Frustrating spins 1/2 on a three-bladed propeller of triangles

All 7 sites have spin s = 1/2. H = Σ J Sᵢ·Sⱼ over 9 bonds:
J = 3 on 1–2, 1–3, 1–4, 1–6, 1–7
J = 1 on 4–5
J = x on 1–5, 2–3, 6–7
As x rises from 0, bound the first point x* at which the ground state's total spin changes.

Bounds are rounded outwards (lower ones down, upper ones up), and the intercepts and slopes of the states' lines are rounded up. Percentages come from the printed bounds.

Write H = A + xB. For x ≤ 0, Lieb–Mattis applies to the sublattices {1,5} and {2,3,4,6,7}, of spins 2×1/2 = 1 and 5×1/2 = 5/2, so S = 3/2. Let E be the lowest energy with S = 3/2, and F that of the other 3 sectors. Certified diagonalization (<0.1 s) gives, at x = 0:
S | multiplets | energy ≥ | slope ⟨B⟩ ≤
1/2 | 14 | −4.264 | −0.270
3/2 | 14 | −5.725 | 0.723
5/2 | 6 | −5.019 | 0.346
7/2 | 1 | 3.999 | 0.751

Split B into solvable pieces:
  S₁·S₅ ≥ −(1/2)×(1/2 + 1) = −0.75
  S₂·S₃ ≥ −(1/2)×(1/2 + 1) = −0.75; likewise S₆·S₇
So B ≥ −0.75 − 2×0.75 = −2.25. By Weyl, F ≥ −5.019 − 2.25x while E's state at x = 0 gives E ≤ −5.724 + 0.723x, so x* ≥ 0.705/2.973 ≥ 0.237.

E and F are concave, so they lie above their chords and below their states' lines ⟨A⟩ + x⟨B⟩. The spin holds while one of E's lines is under F's chords, and has changed once one of F's lines is under E's chords. A coarse scan first finds the spin changed at x = 1.5, so start there.
x = 1.5: E ≥ −4.666 with line −5.685 + 0.68x, and F ≥ −4.69 (S = 1/2) with line −4.231 − 0.305x.
  −5.685 + 0.68x minus F's chord is −0.666 at 0 and 0.025 at 1.5, so x* ≥ 1.5×0.666/0.691 ≥ 1.445.
  −4.231 − 0.305x minus E's chord is 1.494 at 0 and −0.0225 at 1.5, so x* ≤ 1.5×1.494/1.5165 ≤ 1.478.
x = 1.46: E ≥ −4.694 with line −5.688 + 0.682x, and F ≥ −4.678 (S = 1/2) with line −4.233 − 0.303x.
  [0, 1.46] is safe: at worst, at 1.46, −4.692 < −4.678.
  −5.688 + 0.682x minus F's chord is −0.01428 at 1.46 and 0.025 at 1.5, so x* ≥ 1.46 + 0.04×0.01428/0.03928 ≥ 1.4745.
  −4.231 − 0.305x minus E's chord is 0.0177 at 1.46 and −0.0225 at 1.5, so x* ≤ 1.46 + 0.04×0.0177/0.0402 ≤ 1.4777.

So 1.4745 ≤ x* ≤ 1.4777. The width is 0.22% of the lower end, and Weyl's bound reached 16% of that end. To first order in x, S = 1/2 would cross at (−4.264 + 5.725)/(0.723 + 0.27) ≈ 1.47. Classical spins start to cant near 0.750. Further diagonalization finds a ground state with S = 1/2 at x = 1.49, 1.5, 2, 3, 5 and 10.